Diffusion coefficient of a lattice gas whose particles have two internal states

Each site of an infinite chain is empty (0) or holds one particle, in state X or Y. Strings of adjacent sites change at these rates:
X0 ⇌ 0X: 2 both ways
Y0 ⇌ 0Y: 1 both ways
XY ⇌ YX: 1 both ways
X ⇌ Y: 1/4 both ways
In equilibrium the sites are independent, and 0, X, Y have probabilities 3/7, 2/7, 2/7. Particles are conserved, so there is no gap: if nothing else is conserved, hydrodynamics predicts that a wave of small wave number k relaxes at the rate Dk². Bound the Green–Kubo coefficient D.

Bounds are rounded outwards (lower ones down, upper ones up). Percentages come from the printed bounds, and the one after “at least” is rounded down.

The density is 4/7, and the particle number's variance per site is χ = 12/49. By the Varadhan–Spohn formula, Dχ is the infimum of ΣPc(d + δG)². The sum is over the forward moves, of probability P, rate c and particle displacement d, and δG is the change in any weighted count G of local patterns. G = 0 gives Dχ ≤ (6/49)(2) + (6/49) = 18/49, so D ≤ 3/2.

Upper bounds. Let N count a pattern, with * for any site. Scaling one count optimally removes b²/A, where b = ΣPc·d·δG and A = ΣPc·δG². For G = N(XY) − N(YX), the flux Pc splits by (d, δG), apart from (0, 0), as (0, −2): 36/2401, (0, −1): 138/2401, (0, 1): 6/343, (1, −2): 24/2401, (1, −1): 120/2401, (1, 0): 450/2401, (1, 1): 240/2401, (1, 2): 48/2401. The distinct gains from a pattern of up to 3 sites that contains no 0, alone or less its mirror image:
G | b | A | D ≤
N(XY) | 12/343 | 438/2401 | 1.473
N(XXY) | 24/2401 | 0.06380 | 1.494
N(XY) − N(YX) | 24/343 | 972/2401 | 1.451
N(XXY) − N(YXX) | 48/2401 | 0.1052 | 1.485
Together, N(XY) − N(YX) and N(X*Y) − N(Y*X) have A = [[972,−456], [−456,996]]/2401 and b = (24/343, 0). The weights −A⁻¹b = (−0.220, −0.101) remove b·A⁻¹b, and give D ≤ 1.438.

Lower bounds. Take other reversible rates a, of either sign, on the same moves, such that forward minus backward rates in a window equal h(window less its last site) − h(window less its first). Then ΣPa·δG = 0 for every G, and Cauchy–Schwarz gives Dχ ≥ (ΣPad)²/Σ(Pa²/c).
With each rule padded to 2 sites (an odd extra site goes on the right), take a = 5 for X0→0X, 4 for Y0→0Y, 1 for XY→YX, and otherwise 0. Then h = 5[X] + 4[Y], where brackets test a pattern. So Dχ ≥ (54/49)²/(25/7), and D ≥ 243/175.
With each rule padded to 3 sites (an odd extra site goes on the right), take a = 18 for X00→0X0, 18 for X0X→0XX, 18 for X0Y→0XY, 13 for Y00→0Y0, 13 for Y0X→0YX, 13 for Y0Y→0YY, 3 for XY0→YX0, 3 for XYX→YXX, 3 for XYY→YXY, 1 for 0XX→0YX, 1 for 0XY→0YY, −1 for XX0→XY0, −1 for YX0→YY0, and otherwise 0. Then h = 18[X*] − [XX] − [XY] + 13[Y*] + [YX] + [YY]. So Dχ ≥ (186/49)²/(14346/343), and D ≥ 1.406.

Optimizing over all patterns, or all such rates, within a window:
sites | independent choices of a | D ≥ | D ≤ | seconds
2 | 2 | 1.3888 | 1.451 | 0.01
3 | 4 | 1.406 | 1.437 | 0.01
4 | 15 | 1.411 | 1.432 | 0.09
5 | 41 | 1.418 | 1.4300 | 1
6 | 128 | 1.4207 | – | 1

So 1.4207 ≤ D ≤ 1.4300, a width of 0.65% of the upper bound. The uncorrelated estimate G = 0 is too high by at least 4.8%. With the same rates at other densities (a on 5 sites, G on 4):
density | bound from G = 0 | D ≥ | D ≤
4/31 | 1.500 | 1.478 | 1.484
4/13 | 1.500 | 1.452 | 1.462
4/5 | 1.500 | 1.392 | 1.409
12/13 | 1.500 | 1.379 | 1.398